How low can the lattice energy of rigid-ion CsNaF₂ be, over all crystal structures?

Ions are modelled as classical hard spheres with central point charges: Cs⁺ of radius 1.7 Å, Na⁺ of radius 1 Å and F⁻ of radius 1.35 Å. Two ions that don't overlap have the energy Z_i Z_j/r, with r in Å, so the unit is e²/(4πε₀ Å), about 14.4 eV. The radii only define a model, which needn't reproduce a real compound. Bound E₀, the infimum of the Ewald energy per formula unit over all periodic arrangements with the composition CsNaF₂, at any density and with any cell.

Bounds are rounded outwards (lower ones down, upper ones up), and the separate crystals' energies up. Gaps come from the printed bounds, as does the final percentage saved, which is rounded up.

Onsager spreads each charge over its ion's surface. By Newton's theorem no pair energy changes, and the total with the self-energies Z²/(2R) is a nonnegative field energy. So E₀ ≥ −(1/1.7 + 1/1 + 2/1.35)/2 ≈ −(0.5882 + 1 + 1.4815)/2 ≥ −1.535. Shells of like sign may overlap, since that only lowers their repulsion. So the cations' shells can grow by δ if the anions' shrink by δ. The best δ solves 1/(1.7 + δ)² + 1/(1 + δ)² = 2/(1.35 − δ)², and δ = 0.06 gives E₀ ≥ −(1/1.76 + 1/1.06 + 2/1.29)/2 ≈ −(0.5682 + 0.9434 + 1.5504)/2 ≥ −1.531.

The contact distances are Cs–Cs 3.4, Cs–Na 2.7, Cs–F 3.05, Na–Na 2, Na–F 2.35, F–F 2.7, and the radius ratios are 1.26 and 0.74. Each structure type (or its antitype) below has its free parameters tuned within a range and is shrunk until ions touch. Only the nearest shells are listed.
type | F around Cs | F around Na | touching, to 0.5% | volume (Å³) | E, at most
α-NaFeO₂ (c/a = 5.46) | 6 at 3.05, 2 at 4.37 | 6 at 2.35, 6 at 4.32 | Cs–F, Na–F | 74.8 | −1.2504
chalcopyrite (c/a = 1.5) | 4 at 3.05, 4 at 4.29 | 4 at 2.39, 4 at 4.69 | Cs–F | 113 | −1.2252
γ-LiFeO₂ (c/a = 1.8) | 4 at 3.05, 2 at 3.10 | 2 at 2.35, 4 at 3.05 | Cs–F, Na–F | 99.9 | −1.2142
The first is R-3m (hexagonal axes) with a = 3.621 and c/a = 5.459, Cs at (0, 0, 0), Na at (0, 0, 1/2), F at (0, 0, 0.221). Separate crystals, CsF (CsCl type, −0.577926) + NaF (CsCl type, −0.750074), give −1.3280, which is lower.
The α-NaFeO₂ type lies 0.2806 above the better smearing bound. No shells overlap in it, so all of that is field energy.

More generally, replace each pair energy by a smooth h_ij(r) that is no larger beyond contact. If the matrix of Fourier transforms ĥ_ij(k) is positive semidefinite, the sum of h over all pairs and self-pairs is a sum of squares over k, so E₀ ≥ −[h_CsCs(0) + h_NaNa(0) + 2h_FF(0)]/2. A semidefinite program takes h_ij as a Gaussian-smoothed pair energy plus a polynomial in r² times a Gaussian, and interval arithmetic verifies it. Its dual is the relaxed optimum, a set of neighbour shells (uncertified, and counted only above 0.02 neighbours) that no crystal need have. Gaps are relative to the best lattice energy found.
method | F touching Cs | F touching Na | h_CsCs(0), h_NaNa(0), h_FF(0) | lower bound | gap | seconds (per Gaussian width)
ionic radii | – | – | 0.588, 1.000, 0.741 | −1.535 | 16% | –
shifted radii | – | – | 0.568, 0.943, 0.775 | −1.531 | 15% | –
degree 3 | 9.09 | 9.95 | 0.54832, 0.82483, 0.72814 | −1.4148 | 6.5% | 0.6
degree 7 | 5.96 | 9.07 | 0.5110, 0.8325, 0.7012 | −1.3730 | 3.4% | 1.1
degree 15 | 5.79 | 8.89 | 0.5084, 0.8338, 0.6984 | −1.3695 | 3.1% | 1.9
degree 23 | 5.79 | 8.89 | 0.5083, 0.8335, 0.6985 | −1.3694 | 3.1% | 4.5
So −1.3694 ≤ E₀ ≤ −1.3280.

nearest shells | relaxed optimum | α-NaFeO₂ type
Cs around Cs | 3.02 at 5.94, 11.9 at 7.14 | 6 at 3.62, 6 at 6.27
Na around Cs | 6.13 at 3.65, 7.35 at 5.12 | 6 at 3.90, 6 at 5.32
F around Cs | 5.79 at 3.05, 15.6 at 5.41 | 6 at 3.05, 2 at 4.37
Na around Na | 6.59 at 2.78, 11.8 at 4.33 | 6 at 3.62, 6 at 6.27
F around Na | 8.89 at 2.35, 24.7 at 4.56 | 6 at 2.35, 6 at 4.32
F around F | 10.7 at 3.32, 9.82 at 4.82 | 3 at 3.00, 6 at 3.62
Without the hard cores between like charges, the gap grows by less than a hundredth of itself.

So forming CsNaF₂ from the separate crystals above can save at most 3.2% of their lattice energy.